Bose–Hubbard model on the ruby lattice at filling 3/2

Each site of the infinite ruby lattice (the 3.4.6.4 tiling) holds any number of bosons, n = b†b. A site has 2 hexagon bonds and 2 triangle bonds.
H = −Σ_hexagon K_ij − 2 Σ_triangle K_ij + Σ u_i, with K_ij = b_i†b_j + h.c. and u = 4n(n − 1).
Bound e, the lowest energy per site at mean density ⟨n⟩ = 3/2.

Bounds and percentage ranges are rounded outwards (lower ends down, upper ends up). Gaps and other percentages come from the printed numbers.

Anderson's bound writes H as a sum of overlapping cluster Hamiltonians h, each at least its lowest level. A chemical potential handles the density: replacing u by v = u − 1.3n shifts e by −1.95. Each h conserves N = Σ n, so small N can be diagonalized (levels at or near the minimum are rounded down, to certified floors). For the tail of large N, h is bounded by a sum of one-site floors, since ±K_ij ≤ n_i + n_j.
A hexagon bond has h = −K₁₂ + (1/6)(v₁ + v₂). On |2, 1⟩, |3, 0⟩ (symmetrized) it is [−79/60, −√3; −√3, 3.35]. For N = 0…4 the lowest levels are 0, −1.217, −1.875, −1.8893, −1.262. For whole n the floor is (2/3)n² − (113/60)n ≥ n − 3.1 on each end, so h ≥ N − 6.2, which is at least −1.2 from N = 5 on.
A triangle bond has 2 times the h of a hexagon bond.
So e ≥ 1.95 − 1.8893 − 3.7786 ≥ −3.718.

For the star of bonds around a site, let h be 0.58u − 2.42n at the centre, plus the mean of 0.13u − 0.32n − K over its 2 hexagon neighbours, plus the mean of 0.29u − 0.77n − 2K over its 2 triangle neighbours. For N = 0…10 the lowest levels are 0, −3.273, −4.918, −6.079, −6.903, −7.487, −7.868, −8.0556, −8.0553, −7.871, −7.506, and none is below −6.961 from there to N = 14. For whole n the floor is 2.32n² − 7.74n ≥ n − 8.2 on the centre, 0.26n² − 0.92n ≥ n − 3.52 on each of 2 tips and 0.58n² − 1.965n ≥ n − 3.675 on each of 2 tips, so h ≥ N − 22.59, which is at least −7.59 from N = 15 on. The stars add up to H with u replaced by u − 3.51n, so e ≥ 5.265 − 8.0556 ≥ −2.791.

Trial states bound e from above. The best Gutzwiller product of one-site states that was found has probabilities P(0), P(1), … ≈ 0.084, 0.440, 0.378, 0.090, 0.008, <0.001, … with |⟨b⟩| = 1.15. From its unrounded amplitudes, on-site energy 5.603 and hopping −7.879 give e ≤ −2.276. Products of clusters of 2 sites, holding 1/6 of the hexagon bonds and 1/3 of the triangle bonds, give −2.322. Those of 3 sites, holding all the triangle bonds, give −2.446.

In the table, a cluster's bonds first have equal weights within a class, each with its share of its ends. Then each u, n and bond gets its own weight. The chemical potential is optimized for every entry. Sectors up to the listed N (lower for a row's smaller clusters) are certified one by one, on symmetric states, which hold the lowest level by Perron–Frobenius. A star's rim is the bonds among its tips. Gaps from the reweighted bounds to −2.446 are relative to T = 7.93, the size of the hopping energy in the cluster product.
clusters | sites | N ≤ | states in the largest sector | e ≥ (equal) | e ≥ (reweighted) | gap | seconds
bonds | 2, 2 | 24 | 13 | −3.718 | −3.718 | 16% | 0.1
triangles + hexagon bonds | 3, 2 | 8 | 10 | −3.291 | −3.266 | 10% | 0.07
4-rings | 4 | 10 | 76 | −3.020 | −3.020 | 7.2% | 0.04
stars | 5 | 16 | 1485 | −2.803 | −2.791 | 4.4% | 1
stars with their rims | 5 | 16 | 1485 | −2.811 | −2.786 | 4.3% | 1

Once averaged over the lattice's symmetries, a state has the same ⟨n⟩, ⟨u⟩ and ⟨K⟩ throughout each class, and reweighting exploits that. The optimum of the equally weighted stars with their rims has these uncertified averages:
part | averages | its best share of the class's u or K
α: 1 site of degree 4 | ⟨n⟩ = 1.50, ⟨u⟩ = 5.43 | 0.53
β: 2 sites of degree 1 | ⟨n⟩ = 1.48, ⟨u⟩ = 4.95 | 0.13
γ: 2 sites of degree 2 | ⟨n⟩ = 1.51, ⟨u⟩ = 5.34 | 0.34
2 hexagon bonds α–β | ⟨K⟩ = 2.65 | 1.00
2 triangle bonds α–γ | ⟨K⟩ = 2.72 | 0.88
1 triangle bond γ–γ | ⟨K⟩ = 2.77 | 0.12
After reweighting, ⟨u⟩ = 5.33 on sites, ⟨K⟩ = 2.67 on hexagon bonds and ⟨K⟩ = 2.72 on triangle bonds. Leaving the weights of n, of u or of the bonds unoptimized gives −2.799, −2.807 or −2.802. With all weights free, also making equivalent sites agree on every P(n) up to n = 5 adds nothing visible. At the reweighted optimum (−2.786) the 5-site cluster has N = 7 and 8 with weights 0.50 and 0.50, and P(n) ≈ 0.072, 0.446, 0.398, 0.079, 0.005, <0.001, … on a site of degree 4, against 0.078, 0.443, 0.387, 0.085, 0.007, <0.001, … in the cluster product. Thus −2.786 ≤ e ≤ −2.446, and the Gutzwiller bound is too high by 2.1% to 6.5% of T.

With the hopping scaled by s, using reweighted stars with their rims:
s | e ≥ | Gutzwiller e ≤ | its largest |⟨b⟩|
1/4 | 2.744 | 2.952 | 0.94
1/2 | 1.078 | 1.428 | 1.06
3/4 | −0.797 | −0.354 | 1.12
5/4 | −4.843 | −4.281 | 1.16
3/2 | −6.944 | −6.339 | 1.18
2 | −11.228 | −10.556 | 1.19
As e is concave in s, the true hopping energy at s = 1 is at least (−11.228 + 2.446)/1 = −8.782 and at most (−2.446 − 1.078)/0.5 = −7.048.